Replacing an exponential by a rational function for an exponential well in three dimensions

(a) A particle in three dimensions has H = −∇² + V with V = −2/r − 12e^(−r) (ħ²/2m = 1). E₀ is its lowest energy. Enclose E₀ using only rational arithmetic for the lower bound.
(b) As in (a), with V = −4/r − 12e^(−r).

Bounds are rounded outwards (lower ones down, upper ones up). Gaps and percentages come from the rounded numbers as printed.

(a) The ground state has no node, so work among radial states. Here ∇²ψ = ψ″ + 2ψ′/r, with weight r².

For real W(r), integrating ‖ψ′ + Wψ‖² by parts gives H = A†A + U, with A = d/dr + W and U = V + div W − W², where div W = W′ + 2W/r (it is enough to treat ψ that vanish near r = 0). As A†A ≥ 0, E₀ ≥ inf U, and a number lies under U if the difference can be written with no negative term. Cutting the series of e^r makes the well deeper, so V may be replaced by a rational function under it.

With V ≥ −2/r − 12/(1 + r) and W = (13r + 6)/(5(r + 1)),
  div W − W² = −(169r³ + 26r² − 189r − 60)/(25r(r + 1)²)
  r(r + 1)²(U + 113/15) = 58r³/75 + 2r²/75 − 68r/75 + 2/5 = (r − 1/2)²(58r/75 + 7/20) + (9/20)(r − 5/6)² ≥ 0
so E₀ ≥ −113/15 > −7.54.

With V ≥ −2/r − 12/(1 + r + r²/2) and W = (13r + 7)/(5(r + 1)),
  div W − W² = −(169r³ + 52r² − 181r − 70)/(25r(r + 1)²)
  r(r + 1)²(r² + 2r + 2)(U + 173/25) = 4r⁵/25 + 252r⁴/25 + 6r³ − 184r²/25 − 52r/25 + 8/5 = (r − 1/2)²(4r³/25 + 256r²/25 + 81r/5 + 157/25) + 3r/20 + 3/100 ≥ 0
so E₀ ≥ −173/25 = −6.92.

Upper bound. With the true V, ψ = e^(−ar) has ⟨H⟩ = a² − 2a − 12(2a/(2a + 1))³, least near a = 1.95. For a = 2, E₀ ≤ 4 − 4 − 12(4/5)³ = −768/125 < −6.14.

So −6.92 ≤ E₀ ≤ −6.14, a gap of 21% of the kinetic energy (3.80). Numerically (uncertified) E₀ ≈ −6.246. On the same scale the lower bounds −7.54 and −6.92 miss it by 34% and 18%, and the upper by 2.8%.

(b) With V ≥ −4/r − 12/(1 + r) and W = 3(11r + 7)/(10(r + 1)),
  div W − W² = −3(363r³ + 242r² − 253r − 140)/(100r(r + 1)²)
  r(r + 1)²(U + 47/4) = 43r³/50 + 6r²/25 − 33r/50 + 1/5 = (r − 1/2)²(43r/50 + 61/80) + (27/80)(r − 1/6)² ≥ 0
so E₀ ≥ −47/4 = −11.75.

With V ≥ −4/r − 12/(1 + r + r²/2) and W = (20r + 13)/(6(r + 1)),
  div W − W² = −(400r³ + 280r² − 269r − 156)/(36r(r + 1)²)
  r(r + 1)²(r² + 2r + 2)(U + 34/3) = 2r⁵/9 + 34r⁴/3 + 325r³/36 − 77r²/18 − 31r/18 + 2/3 = (r − 1/3)²(2r³/9 + 310r²/27 + 1799r/108 + 1349/243) + 373r/2916 + 109/2187 ≥ 0
so E₀ ≥ −34/3 > −11.34.

Upper bound. With the true V, ψ = e^(−ar) has ⟨H⟩ = a² − 4a − 12(2a/(2a + 1))³, least near a = 2.64. For a = 8/3, E₀ ≤ 64/9 − 32/3 − 12(16/19)³ < −10.72.

So −11.34 ≤ E₀ ≤ −10.72, a gap of 8.9% of the kinetic energy (6.96). Numerically (uncertified) E₀ ≈ −10.782. On the same scale the lower bounds −11.75 and −11.34 miss it by 14% and 8.0%, and the upper by 0.89%.